Weighted clusters for the spin-1 Heisenberg model on a six-coordinated tetragonal net, J = (−1, 0.5, 1)

Spins 1 sit on an infinite six-coordinated tetragonal net. Its 3D cell has four sites (A1 to A4), and A4(0,1,0) is A4 shifted by (0,1,0) cells. Each cell's twelve bonds form three symmetry classes:
class 1, J₁ = −1: A1–A3, A1–A4(0,1,0), A2–A3(−1,−1,−1), A2–A4 (making chains)
class 2, J₂ = 0.5: A1–A2, A1–A2(0,1,1), A3–A4, A3–A4(1,1,0) (making chains)
class 3, J₃ = 1: A1–A2(−1,0,0), A1–A2(0,0,1), A3–A4(1,0,0), A3–A4(0,0,−1) (making chains)
H = Σ J Sᵢ·Sⱼ counts each bond once, with ħ = 1. Bound the ground-state energy per site, e.

Bounds are rounded outwards (lower ones down, upper ones up). Unless stated otherwise, gaps and percentages come from the printed numbers.

Let c₁, c₂, c₃ be the means of ⟨S·S⟩ over each class. Then e = −c₁ + 0.5 c₂ + c₃. Adding angular momenta shows −c₁ ≥ −1 on a bond and c₂ + 2c₃ ≥ −4 on a three-arm star (A1, A2, A2(−1,0,0), A2(0,0,1)). Multiplying by 1 and 0.5 and summing gives e ≥ −3.0000.

Any state bounds e from above. These repeat a unit along the given cell vectors, perhaps with commuting or disjoint gates on top, so that interval arithmetic can evaluate them on the infinite lattice.
optimized unit | repeated by | e ≤
eight unentangled spins | (1,1,1) (1,0,−1) (0,1,0) | −2 + 10⁻⁶
eight spins with 24 commuting gates exp(−iθSᶻSᶻ), one a bond, in local axes | (1,1,1) (1,0,−1) (0,1,0) | −2.1533
four 6-site clusters | (1,2,1) (1,0,−1) (1,−1,1) | −2.1200
two 8-site clusters joined by four 3-site and one 2-site gate | (2,1,2) (1,0,−1) (0,1,0) | −2.1471

For Anderson's cluster bound, spread one cell's total couplings, −4 for c₁, 2 for c₂ and 4 for c₃, over the matching terms in a cluster, to make an operator W. Averaged over its symmetry copies, ⟨W⟩ = 4e in the ground state, so e ≥ λ/4 for its lowest eigenvalue λ. The weights can be tuned, and other terms added with weights that cancel over equivalent places, since neither changes that average. These are five of 38 clusters tried with tuned weights, each the best trade-off of bound and simplicity in its size range, except IV, picked as a weaker contrast:
I, a square with two of its 16 neighbours: A1, A2, A4, A3, A1(1,0,0), A2(1,1,1)
II, a pentagon with two of its 18 neighbours: A1, A2, A4, A3(−1,0,0), A4(0,1,0), A3, A4(−1,0,−1)
III, a pentagon with three of its 18 neighbours: A1, A2, A4, A3(−1,0,0), A4(0,1,0), A3, A2(0,1,1), A4(−1,0,−1)
IV, a square with four of its 16 neighbours: A1, A2, A4, A3, A1(1,0,0), A2(0,0,1), A3(−1,0,0), A4(0,0,−1)
V, a pentagon with four of its 18 neighbours: A1, A2, A4, A3(−1,0,0), A4(0,1,0), A3, A2(0,1,1), A2(−1,0,0), A4(−1,0,−1)

The table has certified lower bounds on e, with the number of free weights in brackets. The gap is from a row's best bound to the best trial state's energy, relative to that energy's magnitude, 2.1533.
cluster | sites | bonds by class | equal weights | tuned weights | added pair terms | added four-site terms | gap | seconds
I | 6 | 3+3+1 | −3.0513 | −2.8774 (4) | −2.7196 (14) | −2.6965 (20) | 25% | 0.6
II | 7 | 3+3+2 | −2.7918 | −2.6337 (5) | −2.5095 (16) | −2.4997 (22) | 16% | 1
III | 8 | 4+4+2 | −2.6930 | −2.6330 (7) | −2.4691 (26) | −2.4570 (74) | 14% | 9
IV | 8 | 2+2+4 | −3.0335 | none free | −2.6973 (2) | none free | 25% | 0.5
V | 9 | 4+4+3 | −2.6969 | −2.6286 (8) | −2.4323 (42) | not run | 13% | 12
On V, tuned weights close 13% of the gap from −2.6969 and added pair terms 36%. The 7 sites of II beat the 8 of IV by 0.1976.

Number the sites of II from 1 to 7. Each row's terms share its weight evenly.
for | terms | equal weight | mean in a ground state of that W | tuned weight
c₁ | 1–5 | −4/3 | 0.910 | −1.7
c₁ | 1–6 | −4/3 | 0.952 | −0.4
c₁ | 2–3 | −4/3 | 0.865 | −1.9
c₂ | 1–2 | 2/3 | −1.486 | 0.5
c₂ | 3–6 | 2/3 | −1.391 | 0.3
c₂ | 4–5 | 2/3 | 0.325 | 1.2
c₃ | 3–4 | 2 | −1.248 | 2.4
c₃ | 4–7 | 2 | −1.667 | 1.6
Equal weights let c₂ be −1.486 on 1–2 but 0.325 on the equivalent 4–5. Tuning gives these two terms the weights 0.50 and 1.2, and both means become −0.770 in a mixture of the tuned W's lowest states. For total Sᶻ = 1, 2, 3, 4, 5, W's lowest levels are −10.5391, −10.5391, −10.5391, −10.3682, −10.0237, and no other sector goes below the least of them. With these rounded weights, interval Cholesky factorization proves W ≥ −10.5392, so e ≥ −2.6348. The table's −2.6337 comes from a separate certificate, with the weights tuned to seven decimals.

That optimum still tells apart operators that the lattice makes equivalent. Added terms equalize the sets (a), (b) and (c) in turn, each the best of up to four tried, using five of the eleven further free weights.
set | added terms | mean just before its turn | weight
(a) | S·S on 1–3 | −0.183 | 0.04
(a) | S·S on 1–4 | −0.169 | 0.8
(a) | S·S on 2–6 | −1.147 | −0.84
(b) | S·S on 3–5 | 0.245 | 0.3
(b) | S·S on 4–6 | 0.082 | −0.3
(c) | (S·S)² on 1–3 | 1.454 | 0.09
(c) | (S·S)² on 1–4 | 1.414 | −0.21
(c) | (S·S)² on 2–6 | 1.469 | 0.12
The eight earlier weights are now −0.25, −1.08, −2.67, 0.64, 0.78, 0.58, 2.55, 1.45. With this rounding, W ≥ −10.0458, so e ≥ −2.5115, a gain of 0.1233. With unrounded weights, the three steps bring 94%, 5% and 1% of the gain. The table's −2.5095 comes from a separate certificate, with all 16 free weights tuned to seven decimals.

The best lower bound is the table's entry for V with added pair terms, whose certificate isn't printed. So −2.4323 ≤ e ≤ −2.1533, which is 0.1533 to 0.4323 below the unentangled state's −2.
uncertified mean | optimum of cluster V | best trial state | difference × coefficient in e
c₁ | 0.9366 | 0.9199 | 0.0167
c₂ | −0.2403 | −0.0629 | 0.0887
c₃ | −1.3755 | −1.2020 | 0.1735
The last column adds up to 0.2789, which differs from cluster V's gap of 0.2790 owing to rounding.

Retuning cluster III, without added terms, at other values of J₃ gives these bounds, beside its uncertified means:
J₃ | e ≥ | c₁ | c₂ | c₃
0.25 | −1.6933 | 0.86 | −1.22 | −0.89
0.5 | −1.9671 | 0.85 | −1.00 | −1.23
0.75 | −2.2905 | 0.86 | −0.86 | −1.34
1.25 | −2.9846 | 0.85 | −0.73 | −1.42
1.5 | −3.3408 | 0.84 | −0.71 | −1.43
2 | −4.0616 | 0.82 | −0.68 | −1.45
Used as a trial state at another J₃, the original ground state has energy e + (c₃)(J₃ − 1), which can't be below that row's bound. Since e ≤ −2.1533, J₃ = 2 gives c₃ ≥ (−4.0616 + 2.1533)/1 ≥ −1.909 and J₃ = 0.25 gives c₃ ≤ (−1.6933 + 2.1533)/(−0.75) ≤ −0.613.